Ground-state bootstrap of three planar rotors with ferromagnetic coupling

The angles φⱼ have period 2π, and nⱼ = −i ∂/∂φⱼ has no cut-off. H = n₁² + n₂² + n₃² + V, with
  V = −4 cos(φ₁ − φ₃) − 4 cos(φ₁ − φ₂) − 4 cos(φ₂ − φ₃) + cos 3φ₁ − cos 3φ₃.
Bound the ground energy E₀ on both sides.

Bounds are rounded outwards (lower ones down, upper ones up). Gaps and growth factors come from the printed numbers.

The ground state is invariant under (φ₁, φ₂, φ₃) → (−φ₁, −φ₂, −φ₃) and (φ₁, φ₂, φ₃) → (φ₃ + π, φ₂ + π, φ₁ + π). For an angle θ, write i[H, θ] = 2κm with [θ, m] = i, and V′ = i[m, V]. The stationarity of m sin tθ is the recursion 2κt⟨m cos tθ m⟩ = ⟨V′ sin tθ⟩ − ½κt³⟨cos tθ⟩. For instance, at t = 1:
  θ = 3φ₁: κ = 9, m = (1/3)n₁, V′ = (4 sin(φ₁ − φ₃) + 4 sin(φ₁ − φ₂) − 3 sin 3φ₁)/3
    ⟨m cos θ m⟩ = (−3 − 27⟨cos 3φ₁⟩ + 4⟨cos(2φ₁ + φ₂)⟩ + 4⟨cos(2φ₁ + φ₃)⟩ − 4⟨cos(4φ₁ − φ₃)⟩ − 4⟨cos(4φ₁ − φ₂)⟩ + 3⟨cos 6φ₁⟩)/108
  θ = φ₁ − φ₃: κ = 2, m = 0.5n₁ − 0.5n₃, V′ = 4 sin(φ₁ − φ₃) + 2 sin(φ₁ − φ₂) + 2 sin(φ₂ − φ₃) − 1.5 sin 3φ₁ − 1.5 sin 3φ₃
    ⟨m cos θ m⟩ = (8 − 4⟨cos(φ₁ − φ₃)⟩ + 4⟨cos(φ₁ − φ₂)⟩ + 4⟨cos(φ₂ − φ₃)⟩ − 3⟨cos(2φ₁ + φ₃)⟩ + 3⟨cos(φ₁ + 2φ₃)⟩ − 8⟨cos(2φ₁ − 2φ₃)⟩ − 4⟨cos(2φ₁ − φ₂ − φ₃)⟩ − 4⟨cos(φ₁ + φ₂ − 2φ₃)⟩ + 3⟨cos(4φ₁ − φ₃)⟩ − 3⟨cos(φ₁ − 4φ₃)⟩)/16

For a real periodic F, H is the local energy ε = (H exp F)/exp F plus a positive form in the operators ∂ⱼ − ∂ⱼF. Take
  F = 0.7 cos(φ₁ − φ₃) + 0.7 cos(φ₁ − φ₂) + 0.7 cos(φ₂ − φ₃) − 0.1 cos 3φ₁ + 0.1 cos 3φ₃
  ∂₁F = −0.7 sin(φ₁ − φ₃) − 0.7 sin(φ₁ − φ₂) + 0.3 sin 3φ₁
  ∂₂F = 0.7 sin(φ₁ − φ₂) − 0.7 sin(φ₂ − φ₃)
  ∂₃F = 0.7 sin(φ₁ − φ₃) + 0.7 sin(φ₂ − φ₃) − 0.3 sin 3φ₃
  ε = −1.56 − 3.09 cos(φ₁ − φ₃) − 3.09 cos(φ₁ − φ₂) − 3.09 cos(φ₂ − φ₃) + 0.1 cos 3φ₁ + 0.21 cos(2φ₁ + φ₂) + 0.21 cos(2φ₁ + φ₃) − 0.21 cos(φ₁ + 2φ₃) − 0.21 cos(φ₂ + 2φ₃) − 0.1 cos 3φ₃ + 0.49 cos(2φ₁ − 2φ₃) + 0.49 cos(2φ₁ − φ₂ − φ₃) + 0.49 cos(2φ₁ − 2φ₂) + 0.49 cos(φ₁ + φ₂ − 2φ₃) + 0.49 cos(φ₁ − 2φ₂ + φ₃) + 0.49 cos(2φ₂ − 2φ₃) − 0.21 cos(4φ₁ − φ₃) − 0.21 cos(4φ₁ − φ₂) + 0.21 cos(φ₁ − 4φ₃) + 0.21 cos(φ₂ − 4φ₃) + 0.045 cos 6φ₁ + 0.045 cos 6φ₃
A sum of squares proves ε ≥ −8.3, so E₀ ≥ −8.3.

At level L, an operator O combines products of up to L of V's exponentials, and of up to L − 1 with one nⱼ. Every state has ⟨O†O⟩ ≥ 0, and the ground state is stationary and has ⟨O†[H, O]⟩ ≥ 0 too. The least and greatest ⟨H⟩ that they allow bound E₀, by exactly checked semidefinite duals. The gap is from the lower bound to the best trial energy, relative to the zero-point energy, E₀ − min V ≈ 5.20.

L | operators | lower, from ⟨O†O⟩ alone | lower | upper | gap | seconds
1 | 14 | −8.36 | −8.10 | none | 0.12 | 0.07
2 | 88 | −7.474 | −7.4640 | −1.80 | 9.8×10⁻⁴ | 4

Trial states give E₀ ≤ −6.51 (a product state) and E₀ ≤ −7.4589 (all |nⱼ| ≤ 9). With constraints left out at level 2:

restriction | lower | distance from the best trial energy grows by
no exponential multiplies an nⱼ | −7.512 | ×10
⟨O†[H, O]⟩ ≥ 0 only at level 1, stationarity kept | −7.473 | ×2.8
no product of two exponentials | −7.548 | ×17
no new operator uses 3φ₁ or 3φ₃ | −7.498 | ×7.7
no new operator uses φ₁ − φ₃ | −7.479 | ×3.9

The constraints bound other means too. The last two columns are uncertified.

mean of | certified at level 2, with ⟨H⟩ ≤ the trial energy | an optimum of ⟨O†O⟩ ≥ 0 at level 1 | product state
cos(φ₁ − φ₂) | [0.7925, 0.7950] | 0.80 | 0.75
cos(φ₁ − φ₃) | [0.7875, 0.7904] | 0.81 | 0.74
cos 3φ₁ | [−0.0979, −0.0911] | −0.42 | −0.12
n₁² | [0.749, 0.761] | 0.73 | 0.91
n₁n₂ | [−0.3606, −0.3550] | −0.24 | 0 within 10⁻⁴

Second-order perturbation theory gives −12.11, which is provably too low. The harmonic approximation min V + ½Σω, with min V ≈ −12.655 and ω ≈ 2.42, 5.30, 5.74, gives −5.925, which is provably too high.